Grand potential of free fermions on a two-dimensional net with coordination 4, 6 and 8 at T = 1

The infinite net has sites A, B, C and D in each cell (r₁,r₂). The bonds are A–A(0,1), A–B, A–D(−1,0), B–C, B–C(0,−1), B–C(0,1), C–C(0,1), C–D, C–D(0,−1), C–D(0,1), D–D(0,1) and their translates, where a bare letter means cell 0. Spinless fermions hop with the one-particle matrix h, whose elements are −1 on every bond, at zero chemical potential. With Boltzmann's constant 1, bound W = −T ln 2 − Ω, where Ω is the grand potential per site.

Bounds are rounded outwards (lower ones down, upper ones up), and the gaps between them come from the printed numbers. The factor by which the site weights grow is rounded up to a multiple of 1/2.

Over h's eigenvalues ε, Ω = ⟨ε⟩/2 − T⟨ln 2cosh(ε/2T)⟩. So W is the mean of g(x) = ln cosh((1/2)√x) over the spectrum of x = h². As a sum of T ln(1 + x/ν²) over Matsubara frequencies ν, g has derivatives of alternating sign. The absolute entries of h map the site weights (2, 3, 5, 4) to (11, 17, 31, 25), at most 13/2 times as much, so x ≤ 169/4.

Summing the squares in a row of hᵏ gives the diagonal of h²ᵏ.
At A, h²: 4×1² = 4; h⁴: 4² + 2×2² + 10×1² = 34; h⁶: 11² + 2×8² + 7² + 6² + 3×4² + 6×3² + 14×2² + 6×1² = 498; h⁸: 2×35² + 34² + 2×32² + 28² + 2×23² + 22² + 3×16² + 2×15² + 8×12² + 2×9² + 7×8² + 4×6² + 2×5² + 4×4² + 8×3² + 4×2² + 6×1² = 11312.
At B, h²: 4×1² = 4; h⁴: 4² + 3² + 5×2² + 11×1² = 56; h⁶: 17² + 2×16² + 3×8² + 3×7² + 2×5² + 3×4² + 3×3² + 12×2² + 7×1² = 1320.
At C, h²: 8×1² = 8; h⁴: 8² + 3×4² + 2×3² + 5×2² + 10×1² = 160; h⁶: 2×23² + 2×22² + 21² + 20² + 17² + 2×16² + 2×10² + 2×9² + 2×7² + 3×6² + 2×5² + 4² + 6×3² + 4×2² + 6×1² = 4378.
At D, h²: 6×1² = 6; h⁴: 6² + 4² + 3² + 12×2² + 3×1² = 112; h⁶: 2×22² + 21² + 2×18² + 12² + 11² + 2×9² + 3×8² + 2×6² + 2×5² + 6×4² + 3² + 8×2² + 5×1² = 2940.

For k = 0, 1, …, the moments mₖ = ⟨xᵏ⟩ begin 1, 11/2, 181/2, 2284, 136069/2, 2162673, 70847150, 2360919346. The means of (169/4 − x)xᵏ begin 147/4, 1135/8, 12317/8, 56929/2, 5694277/8, 82103137/4.

A Gauss, Radau or Lobatto rule replaces the spectrum by a few weighted nodes with the same moments up to order K, fixing none, one or both ends of x's range as nodes. The others are the roots of a polynomial that is orthogonal under the weight which vanishes at those ends. The rule integrates a Hermite interpolant of g, whose remainder has one sign, so rules with a node at 0 give lower bounds and the others upper bounds.
K = 1: Lobatto gives (147/169) g(0) + (22/169) g(169/4), so W ≥ 0.333.
   Gauss gives g(11/2), so W ≤ 0.571.
K = 2: Radau gives (241/362) g(0) + (121/362) g(181/11), so W ≥ 0.451.
   Radau gives 0.9573 g(1135/294) + 0.04271 g(169/4) ≈ 0.4025 + 0.1093, so W ≤ 0.512.
K = 3: Lobatto gives 0.5604 g(0) + 0.4164 g(10.85) + 0.02323 g(169/4) ≈ 0 + 0.412 + 0.059, so W ≥ 0.471.
   Gauss, from the roots of 241x² − 7145x + 17487, gives 0.8843 g(2.692) + 0.115735 g(26.9554) ≈ 0.2692 + 0.2209, so W ≤ 0.491.
K = 4: Radau, from the roots of 1943x² − 74439x + 417985, gives 0.441193 g(0) + 0.490594 g(6.8343) + 0.0682126 g(31.477) ≈ 0 + 0.3359 + 0.1443, so W ≥ 0.4802.
   Radau, from the roots of x² − 22.7044x + 45.7567, gives 0.83656 g(2.2354) + 0.1504 g(20.47) + 0.01306 g(169/4) ≈ 0.2148 + 0.2376 + 0.0334, so W ≤ 0.4858.
K = 5: Lobatto, from the roots of x² − 34.2694x + 171.260, gives 0.4107 g(0) + 0.5062 g(6.074) + 0.07733 g(28.20) + 0.005798 g(169/4) ≈ 0 + 0.3142 + 0.1521 + 0.0148, so W ≥ 0.4811.
   Gauss, from the roots of 3319416x³ − 150075997x² + 1393144325x − 1661962203, gives 0.69511 g(1.3966) + 0.25000 g(10.888) + 0.054887 g(32.927) ≈ 0.11488 + 0.24823 + 0.11961, so W ≤ 0.4828.

Gaps are relative to the last row's midpoint, W ≈ 0.482, and some odd K are skipped.
K | W ≥ | W ≤ | gap/W
6 | 0.48183 | 0.48235 | 0.11%
7 | 0.48195 | 0.48213 | 0.037%
8 | 0.482040 | 0.482096 | 0.012%
10 | 0.4820615 | 0.4820678 | 0.0013%
12 | 0.48206423 | 0.48206496 | 0.00015%
13 | 0.48206441 | 0.48206467 | 5.4×10⁻⁵%
These rules and 20 exact moments took 0.2 s. The high-temperature series begins with about 0.68750 − 0.47135 + 0.79306 − 1.7928 ≈ −0.7836, with growing terms from the second on. At K = 8, knowing only x ≤ 169/2 gives W ≤ 0.482112, and having no ceiling W ≤ 0.482129, which multiply the gap by 1.3 and 1.6.

The derivatives of ½√x tanh(√x/2T) and of √x alternate too. At K = 13, the first gives the energy −0.7534596 ≤ ⟨H − μN⟩ ≤ −0.7534561 per site, hence for the entropy s = (⟨H − μN⟩ − Ω)/T, 0.4217519 ≤ s ≤ 0.4217558. The second gives −0.950 ≤ Ω ≤ −0.920 at T = 0.